Quantum free energy of scalar vibrations on a three-dimensional net with coordination 2, 3, 4 and 5 at T = 1/4

The infinite net has sites A, B, C and D in each cell (r₁,r₂,r₃). The bonds are A–B, A–B(0,−1,0), A–D, A–D(0,0,−1), B–C, C–D, D–D(1,0,0) and their translates, where a bare letter means cell 0. Each site has one displacement u, with mass 1 on A, B, D and 4 on C. Bonds have energy ½κ(u − u′)², with κ = 1 on every bond. With ħ and Boltzmann's constant 1, bound W, the excess of the quantum over the classical free energy per mode.

Bounds are rounded outwards (lower ones down, upper ones up), and the gaps between them come from the printed numbers.

W is the mean of g = T ln(sinh y/y), y = 2√x, over the eigenvalues x = ω² of D, the matrix of force constants with each row divided by the mass of its site. As a sum of T ln(1 + x/ν²) over Matsubara frequencies ν, g(x) has derivatives of alternating sign. The absolute entries of D map the site weights (4, 2, 1, 7) to (34, 15, 11/4, 58), at most 17/2 times as much, so x ≤ 17/2.

Site A has four springs to mass 1, so Dᵢᵢ = 4 and (D²)ᵢᵢ = 4² + 4×1 = 20.
Site B has one spring to mass 4 and two springs to mass 1, so Dᵢᵢ = 3 and (D²)ᵢᵢ = 3² + 1/4 + 2×1 = 45/4.
Site C has two springs to mass 1, so Dᵢᵢ = 1/2 and (D²)ᵢᵢ = (1/2)² + 2×1/4 = 3/4.
Site D has one spring to mass 4 and four springs to mass 1, so Dᵢᵢ = 5 and (D²)ᵢᵢ = 5² + 1/4 + 4×1 = 117/4.

For k = 0, 1, …, the moments mₖ = ⟨xᵏ⟩ begin 1, 25/8, 245/16, 2791/32, 34481/64, 448455/128, 6041321/256, 83489711/512. The means of (17/2 − x)xᵏ begin 43/8, 45/4, 687/16, 6483/32, 68861/64, 791207/128.

A Gauss, Radau or Lobatto rule replaces the spectrum by a few weighted nodes with the same moments up to order K, fixing none, one or both ends of x's range as nodes. The others are the roots of a polynomial that is orthogonal under the weight which vanishes at those ends. The rule integrates a Hermite interpolant of g, whose remainder has one sign, so rules with a node at 0 give lower bounds and the others upper bounds.
K = 1: Lobatto gives (43/68) g(0) + (25/68) g(17/2), so W ≥ 0.310.
   Gauss gives g(25/8), so W ≤ 0.395.
K = 2: Radau gives (71/196) g(0) + (125/196) g(49/10), so W ≥ 0.358.
   Radau gives 0.8389 g(90/43) + (355/2204) g(17/2) ≈ 0.238 + 0.136, so W ≤ 0.374.
K = 3: Lobatto gives 0.2856 g(0) + 0.6294 g(229/60) + 0.08504 g(17/2) ≈ 0 + 0.2912 + 0.0717, so W ≥ 0.3629.
   Gauss, from the roots of 710x² − 5039x + 4875, gives 0.58851 g(1.1556) + 0.41149 g(5.9416) ≈ 0.09971 + 0.26724, so W ≤ 0.3670.
K = 4: Radau, from the roots of 250x² − 2285x + 4219, gives 0.2149 g(0) + 0.5082 g(2.568) + 0.2769 g(6.572) ≈ 0 + 0.1709 + 0.1938, so W ≥ 0.3647.
   Radau, from the roots of 8894x² − 51703x + 37167, gives 0.48902 g(0.84033) + 0.46194 g(4.9729) + 0.049044 g(17/2) ≈ 0.06213 + 0.26233 + 0.04138, so W ≤ 0.3659.
K = 5: Lobatto, from the roots of 74334x² − 581223x + 879703, gives 0.1847 g(0) + 0.44637 g(2.0521) + 0.33904 g(5.7670) + 0.029854 g(17/2) ≈ 0 + 0.12454 + 0.21533 + 0.02519, so W ≥ 0.36506.
   Gauss, from the roots of 282828x³ − 3166004x² + 8896157x − 3988959, gives 0.3816 g(0.5512) + 0.42305 g(3.6692) + 0.19536 g(6.9737) ≈ 0.03279 + 0.18977 + 0.14282, so W ≤ 0.36538.
K = 6: Radau, from the roots of 15955836x³ − 208612248x² + 776089499x − 731336609, gives 0.14875 g(0) + 0.35425 g(1.4353) + 0.3476848 g(4.429388) + 0.14931516 g(7.2096815) ≈ 0 + 0.0726894 + 0.1806724 + 0.1118423, so W ≥ 0.365204.
   Radau, from the roots of 33152664x³ − 330063426x² + 804156079x − 296033499, gives 0.33841136 g(0.4461768) + 0.39590049 g(3.143823) + 0.24786694 g(6.3658648) + 0.017821212 g(17/2) ≈ 0.02381791 + 0.15700620 + 0.16943702 + 0.01503494, so W ≤ 0.365297.

Gaps are relative to the last row's midpoint, W ≈ 0.365, and K = 9 is skipped.
K | W ≥ | W ≤ | gap/W
6 | 0.365204 | 0.365297 | 0.025%
7 | 0.365236 | 0.365265 | 0.0079%
8 | 0.3652511 | 0.3652593 | 0.0022%
10 | 0.36525596 | 0.36525660 | 0.00018%
11 | 0.36525626 | 0.36525646 | 5.5×10⁻⁵%
These rules and 16 exact moments took 0.1 s. The Wigner–Kirkwood series begins 25/48 − 49/144 + 2791/5670 − 34481/37800 ≈ −0.2394, with growing terms from the second on. At K = 8, knowing only x ≤ 17 gives W ≤ 0.3652620, and having no ceiling W ≤ 0.3652649, which multiply the gap by 1.3 and 1.7.

Doubling the mass of every C changes the moments to 1, 49/16, 969/64, 22093/256, 545329/1024, …, and K = 11 then gives 0.35675793 ≤ W′ ≤ 0.35675817. The reduced isotopic partition-function ratio r per C has ln r = 4(W − W′)/T, so 0.1359694 ≤ ln r ≤ 0.1359765, where Bigeleisen and Mayer's first-order formula gives 0.167.